Thermal magnetization of the spin-½ Heisenberg antiferromagnet in a field on the PtS net at T = 12

The infinite PtS net has sites A, B, C and D in each cell (x,y,z). The bonds are A–B, A–B(−1,0,0), A–D(0,0,−1), A–D(−1,0,−1), B–C, B–C(0,−1,0), C–D, C–D(0,1,0) and their translates, where a bare letter means cell 0. Each site has Pauli matrices σ = (X, Y, Z), and H is the sum of σᵢ·σⱼ over bonds and −2 Zᵢ over sites. Bound ⟨Z₁⟩, where spin 1 is on A, in any equilibrium state at temperature T = 12 that has all of H's symmetries.

Bounds are rounded outwards (lower ones down, upper ones up), unless marked "about". Gaps come from the printed numbers.

In equilibrium no local operator a can lower the free energy, which gives the energy–entropy balance ⟨a†[H,a]⟩/T ≥ ⟨a†a⟩ ln(⟨a†a⟩/⟨aa†⟩). The right side is convex, and so at least its tangent (1 + t)⟨a†a⟩ − c⟨aa†⟩ whenever c ≥ eᵗ.

Number the nearby sites 2 = B, 3 = B(−1,0,0), 4 = D(0,0,−1), 5 = D(−1,0,−1), 6 = A(1,0,0), 7 = C, 8 = C(0,−1,0). Then [H, X₁] = −2iZ₁Y₂ + 2iY₁Z₂ − 2iZ₁Y₃ + 2iY₁Z₃ − 2iZ₁Y₄ + 2iY₁Z₄ − 2iZ₁Y₅ + 2iY₁Z₅ − 4iY₁ and [H, Z₁] = −2iY₁X₂ + 2iX₁Y₂ − 2iY₁X₃ + 2iX₁Y₃ − 2iY₁X₄ + 2iX₁Y₄ − 2iY₁X₅ + 2iX₁Y₅, and so on. Symmetry, with complex conjugation, reduces the averages needed below to m₁ = ⟨Z₁⟩, m₂ = ⟨Z₂⟩, m₃ = ⟨X₁X₂⟩, m₄ = ⟨Z₁Z₂⟩, m₅ = ⟨X₁X₆⟩, m₆ = ⟨X₁X₇⟩, m₇ = ⟨Z₁Z₆⟩, m₈ = ⟨Z₁Z₇⟩, m₉ = ⟨Z₂Z₃⟩, m₁₀ = ⟨Z₂Z₄⟩, m₁₁ = ⟨Z₂Z₅⟩, m₁₂ = ⟨X₂X₃⟩, m₁₃ = ⟨X₂X₄⟩ and m₁₄ = ⟨X₂X₅⟩. Each inequality is scaled to whole numbers.

For a lower bound:
a = X₁ + iY₁ has ⟨a†a⟩ = 2 − 2m₁, ⟨aa†⟩ = 2 + 2m₁ and ⟨a†[H,a]⟩ = −8 + 8m₁ + 16m₂ − 16m₃ − 16m₄, and with t = 1/4, c = 9/7 gives −25 + 241m₁ + 56m₂ − 56m₃ − 56m₄ ≥ 0.
a = X₂ − iY₂ has ⟨a†a⟩ = 2 + 2m₂, ⟨aa†⟩ = 2 − 2m₂ and ⟨a†[H,a]⟩ = 8 − 16m₁ + 8m₂ − 16m₃ − 16m₄, and with t = 1, c = 11/4 gives 13 − 8m₁ − 53m₂ − 8m₃ − 8m₄ ≥ 0.
a = Z₂ − iX₁Y₂ + iY₁X₂ − Z₁ has ⟨a†a⟩ = 4 − 8m₃ − 4m₄, ⟨aa†⟩ = 4 + 8m₃ − 4m₄ and ⟨a†[H,a]⟩ = 16 − 80m₃ − 40m₄ + 8m₅ + 16m₆ + 4m₇ + 8m₈ + 4m₉ + 4m₁₀ + 4m₁₁ + 8m₁₂ + 8m₁₃ + 8m₁₄, and with t = 1, c = 11/4 gives 13 + 94m₃ − 19m₄ + 2m₅ + 4m₆ + m₇ + 2m₈ + m₉ + m₁₀ + m₁₁ + 2m₁₂ + 2m₁₃ + 2m₁₄ ≥ 0.
a = X₂ − X₁ − iY₁Z₂ + iZ₁Y₂ has ⟨a†a⟩ = 4 − 8m₃ − 4m₄, ⟨aa†⟩ = 4 + 4m₄ and ⟨a†[H,a]⟩ = 16 − 80m₃ − 40m₄ + 8m₅ + 16m₆ + 4m₇ + 8m₈ + 4m₉ + 4m₁₀ + 4m₁₁ + 8m₁₂ + 8m₁₃ + 8m₁₄, and with t = 1, c = 11/4 gives 13 + 28m₃ + 47m₄ + 2m₅ + 4m₆ + m₇ + 2m₈ + m₉ + m₁₀ + m₁₁ + 2m₁₂ + 2m₁₃ + 2m₁₄ ≥ 0.
The positive operator (1 − X₁X₇)(1 − Y₁Y₇) gives 1 − 2m₆ − m₈ ≥ 0.
Added with weights 16, 17, 4, 23, 54, these make 226 + 3720m₁ − 5m₂ − 12m₃ − 27m₄ + 54m₅ + 27m₇ + 27m₉ + 27m₁₀ + 27m₁₁ + 54m₁₂ + 54m₁₃ + 54m₁₄ ≥ 0. As no m exceeds 1 in size, m₁ ≥ −99/620, about −0.160.

For an upper bound:
a = X₂ + iY₂ has ⟨a†a⟩ = 2 − 2m₂, ⟨aa†⟩ = 2 + 2m₂ and ⟨a†[H,a]⟩ = −8 + 16m₁ + 8m₂ − 16m₃ − 16m₄, and with t = 1/4, c = 9/7 gives −25 + 56m₁ + 241m₂ − 56m₃ − 56m₄ ≥ 0.
a = X₁ − iY₁ has ⟨a†a⟩ = 2 + 2m₁, ⟨aa†⟩ = 2 − 2m₁ and ⟨a†[H,a]⟩ = 8 + 8m₁ − 16m₂ − 16m₃ − 16m₄, and with t = 1, c = 11/4 gives 13 − 53m₁ − 8m₂ − 8m₃ − 8m₄ ≥ 0.
a = Z₂ − iX₁Y₂ + iY₁X₂ − Z₁ has ⟨a†a⟩ = 4 − 8m₃ − 4m₄, ⟨aa†⟩ = 4 + 8m₃ − 4m₄ and ⟨a†[H,a]⟩ = 16 − 80m₃ − 40m₄ + 8m₅ + 16m₆ + 4m₇ + 8m₈ + 4m₉ + 4m₁₀ + 4m₁₁ + 8m₁₂ + 8m₁₃ + 8m₁₄, and with t = 1, c = 11/4 gives 13 + 94m₃ − 19m₄ + 2m₅ + 4m₆ + m₇ + 2m₈ + m₉ + m₁₀ + m₁₁ + 2m₁₂ + 2m₁₃ + 2m₁₄ ≥ 0.
a = X₂ − X₁ − iY₁Z₂ + iZ₁Y₂ has ⟨a†a⟩ = 4 − 8m₃ − 4m₄, ⟨aa†⟩ = 4 + 4m₄ and ⟨a†[H,a]⟩ = 16 − 80m₃ − 40m₄ + 8m₅ + 16m₆ + 4m₇ + 8m₈ + 4m₉ + 4m₁₀ + 4m₁₁ + 8m₁₂ + 8m₁₃ + 8m₁₄, and with t = 1, c = 11/4 gives 13 + 28m₃ + 47m₄ + 2m₅ + 4m₆ + m₇ + 2m₈ + m₉ + m₁₀ + m₁₁ + 2m₁₂ + 2m₁₃ + 2m₁₄ ≥ 0.
The positive operator (1 − X₁X₇)(1 − Y₁Y₇) gives 1 − 2m₆ − m₈ ≥ 0.
Added with weights 3, 89, 3, 20, 47, these make 1428 − 4549m₁ + 11m₂ − 38m₃ + 3m₄ + 46m₅ − 2m₆ + 23m₇ − m₈ + 23m₉ + 23m₁₀ + 23m₁₁ + 46m₁₂ + 46m₁₃ + 46m₁₄ ≥ 0. As no m exceeds 1 in size, m₁ ≤ 1759/4549, about 0.387.

Imposing this for every a on k connected sites, at 12 equally spaced t up to ±0.6875, with stationarity and positive density matrices on k + 1 sites, is a semidefinite program. Gaps are relative to the last interval's midpoint, 0.119.
k | shapes of k sites | unknown averages | m₁ ≥ | m₁ ≤ | gap | time
1 | 2 | 4 | −0.375 | 0.566 | 791% | 0.1 s
2 | 1 | 29 | −0.025 | 0.254 | 234% | 0.2 s
3 | 5 | 161 | 0.041 | 0.196 | 130% | 8 s

At k = 3, the range is [−1.000, 1.000] without the balance inequalities, [−0.049, 0.437] with only the negative t, [0.038, 0.198] with only the positive t, and [0.040, 0.198] with four t up to ±0.5625. Leaving out stationarity gives [0.041, 0.197]. At other temperatures, with the t spaced to suit, it is [0.034, 0.042] at T = 48, [0.054, 0.087] at T = 24, [−0.176, 0.503] at T = 6 and [−0.589, 0.885] at T = 3.